Bazley's matrices for the lowest Pᵉ state of two particles of masses 4/3 and 1 around a charge 2

In the continuum, with a fixed nucleus, in units of 1/2 bohr and 4 hartree,
H = 3p₁²/8 + p₂²/2 − 1/r₁ − 1/r₂ + 1/(2r₁₂).
Bound E, the bottom of the spectrum with L = 1 and even parity.

Final and intermediate bounds are rounded outwards (lower ones down, upper ones up), with their coefficients rounded in the safe direction. Gaps come from the printed bounds.

1. No repulsion. The lowest Pᵉ levels Eₖ are −7/24 (2p2p), −2/9 (2p3p), −43/216 (3p2p) and −19/96 (2p4p), with the continuum at −1/6, so E ≥ −0.29167. The radial functions, before normalizing, are
2p of particle 1: r·e^(−2r/3); 3p of particle 1: (9r − 2r²)e^(−4r/9); 2p of particle 2: r·e^(−r/2); 3p of particle 2: (6r − r²)e^(−r/3).

2. The matrix B of r₁₂. With x < y the two radii, r₁₂'s Legendre series contains (x²/(3y) + y)P₀ and (x⁴/(7y³) − x²/(3y))P₂. Call the radial integrals Dₖ. For example, particle 1's 2p cloud, spherically averaged, lies at a mean distance r + 45/(8r) − (45/(8r) + 15/4 + r + r²/9)e^(−4r/3) from a point at radius r.
B₁₁ = D₀ − D₂/5 ≈ 6.37153, with D₀ ≈ 6.26476, D₂ ≈ −0.53385
B₁₂ = D₀ − D₂/5 ≈ −1.49839, with D₀ ≈ −1.49818, D₂ ≈ 0.00105
B₂₂ = D₀ − D₂/5 ≈ 13.1656, with D₀ ≈ 13.08496, D₂ ≈ −0.40339
B₁₃ = D₀ − D₂/5 ≈ −0.913675, with D₀ ≈ −0.891665, D₂ ≈ 0.110049
B₂₃ = D₀ − D₂/5 ≈ −0.133721, with D₀ ≈ −0.147098, D₂ ≈ −0.066886
B₃₃ = D₀ − D₂/5 ≈ 10.7921, with D₀ ≈ 10.6523, D₂ ≈ −0.6989

3. Projecting the repulsion. On any span of these states, 1/(2r₁₂) ≥ B⁻¹/2 by Cauchy–Schwarz, while states outside it keep at least the next bare level. With 2p2p alone, B₁₁ ≤ 6.3716 gives E ≥ min(−7/24 + 1/(2·6.3716), −2/9) = −2/9 ≥ −0.22223.
For more states, let M = 2B + diag(1/(Eₖ − e)). By Sylvester's law of inertia, the projected operator has as many levels below e as there are Eₖ < e, less the number of M's negative pivots. Each M below comes from the rounded B, and its pivots have the same signs with the exact B.
With 2p3p added, at e = −0.21380, above two bare levels, M ≈ [−0.09941, −2.99678; −2.99678, −92.4023] has pivots −0.099, −2.06. So E ≥ −0.21380.
With 3p2p added, at e = −0.21359, above two bare levels, M ≈ [−0.06486, −2.99678, −1.827350; −2.99678, −89.5138, −0.267442; −1.827350, −0.267442, 90.4741] has pivots −0.065, 48.9, −2.75. So E ≥ −0.21359.

4. A trial state. Couple the orbitals r·e^(−7r) (p) and r·e^(−4r) (p), which have ⟨p²⟩ = 49 and 16, and ⟨1/r⟩ = 7/2 and 2.
The first has the potential 1/r − (1/r + 21/2 + 49r + 343r²/3)e^(−14r), which over the second's radial density (4096r⁴/3)e^(−8r) gives F⁰ ≈ 2 − 0.0349703 − 0.0667615 − 0.0708076 − 0.0450594 ≈ 1.782401. Slater's other integral is F² ≈ 0.735031, and 1/r₁₂ gives F⁰ − F²/5 ≈ 1.635395.
Multiplying the exponents by t gives ⟨H⟩ ≤ 26.375t² − 4.682302t, whose minimum at t ≈ 0.08876 proves E ≤ −0.20780.

Result: −0.21359 ≤ E ≤ −0.20780. Relative to the trial energy's rise above step 1, 0.08387, the gaps are 17.2% (one state), 7.2% (two states) and 6.9% (three states). Removing the outer particle within this sector takes between 0.164 and 0.188 hartrees.

Second case. With a fixed nucleus, in units of 1/3 bohr and 9 hartree,
H = 3p₁²/8 + p₂²/2 − 1/r₁ − 1/r₂ + 1/(3r₁₂).

1. No repulsion. As in the last case.

2. The matrix B of r₁₂. As in the last case.

3. Projecting the repulsion. On any span of these states, 1/(3r₁₂) ≥ B⁻¹/3 by Cauchy–Schwarz, while states outside it keep at least the next bare level. With 2p2p alone, B₁₁ ≤ 6.3716 gives E ≥ min(−7/24 + 1/(3·6.3716), −2/9) ≥ −0.23936.
For more states, let M = 3B + diag(1/(Eₖ − e)).
With 2p3p added, at e = −0.23880, above one bare level, M ≈ [0.19908, −4.49517; −4.49517, 99.8185] has pivots 0.20, −1.68. So E ≥ −0.23880.
With 3p2p added, at e = −0.23844, above one bare level, M ≈ [0.32701, −4.49517, −2.741025; −4.49517, 101.1575, −0.401163; −2.741025, −0.401163, 57.7790] has pivots 0.33, 39.4, −2.03. So E ≥ −0.23844.

4. A trial state. Couple the orbitals r·e^(−3r) (p) and r·e^(−2r) (p), which have ⟨p²⟩ = 9 and 4, and ⟨1/r⟩ = 3/2 and 1.
The first has the potential 1/r − (1/r + 9/2 + 9r + 9r²)e^(−6r), which over the second's radial density (128r⁴/3)e^(−4r) gives F⁰ = 1 − 0.0256 − 0.04608 − 0.04608 − 0.027648 = 0.854592. Slater's other integral is F² = 0.38016, and 1/r₁₂ gives F⁰ − F²/5 = 0.77856.
Multiplying the exponents by t gives ⟨H⟩ ≤ 5.375t² − 2.24048t, whose minimum at t ≈ 0.2084 proves E ≤ −0.23347.

Result: −0.23844 ≤ E ≤ −0.23347. Relative to the trial energy's rise above step 1, 0.0582, the gaps are 10.1% (one state), 9.2% (two states) and 8.5% (three states). Removing the outer particle within this sector takes between 0.601 and 0.646 hartrees.

Third case. With a fixed nucleus, in units of 1/4 bohr and 16 hartree,
H = 3p₁²/8 + p₂²/2 − 1/r₁ − 1/r₂ + 1/(4r₁₂).

1. No repulsion. As in the last case.

2. The matrix B of r₁₂. As in the last case.

3. Projecting the repulsion. On any span of these states, 1/(4r₁₂) ≥ B⁻¹/4 by Cauchy–Schwarz, while states outside it keep at least the next bare level. With 2p2p alone, B₁₁ ≤ 6.3716 gives E ≥ min(−7/24 + 1/(4·6.3716), −2/9) ≥ −0.25244.
For more states, let M = 4B + diag(1/(Eₖ − e)).
With 2p3p added, at e = −0.25179, above one bare level, M ≈ [0.40880, −5.99356; −5.99356, 86.4830] has pivots 0.41, −1.39. So E ≥ −0.25179.
With 3p2p added, at e = −0.25144, above one bare level, M ≈ [0.62699, −5.99356, −3.654700; −5.99356, 86.8881, −0.534884; −3.654700, −0.534884, 62.2648] has pivots 0.63, 29.6, −1.55. So E ≥ −0.25144.
Likewise, at e = −0.20229, above two bare levels, M ≈ [14.29752, −5.99356, −3.654700; −5.99356, 2.4924, −0.534884; −3.654700, −0.534884, 354.1208] has pivots 14.3, −0.020, 566, so the second Pᵉ level is at least −0.20229.

4. A trial state. Couple the orbitals r·e^(−3r) (p) and r·e^(−2r) (p), which have ⟨p²⟩ = 9 and 4, and ⟨1/r⟩ = 3/2 and 1.
The first has the potential 1/r − (1/r + 9/2 + 9r + 9r²)e^(−6r), which over the second's radial density (128r⁴/3)e^(−4r) gives F⁰ = 1 − 0.0256 − 0.04608 − 0.04608 − 0.027648 = 0.854592. Slater's other integral is F² = 0.38016, and 1/r₁₂ gives F⁰ − F²/5 = 0.77856.
Multiplying the exponents by t gives ⟨H⟩ ≤ 5.375t² − 2.30536t, whose minimum at t ≈ 0.2145 proves E ≤ −0.24719.

Result: −0.25144 ≤ E ≤ −0.24719. Relative to the trial energy's rise above step 1, 0.04448, the gaps are 11.8% (one state), 10.3% (two states) and 9.6% (three states). Removing the outer particle within this sector takes between 1.288 and 1.357 hartrees.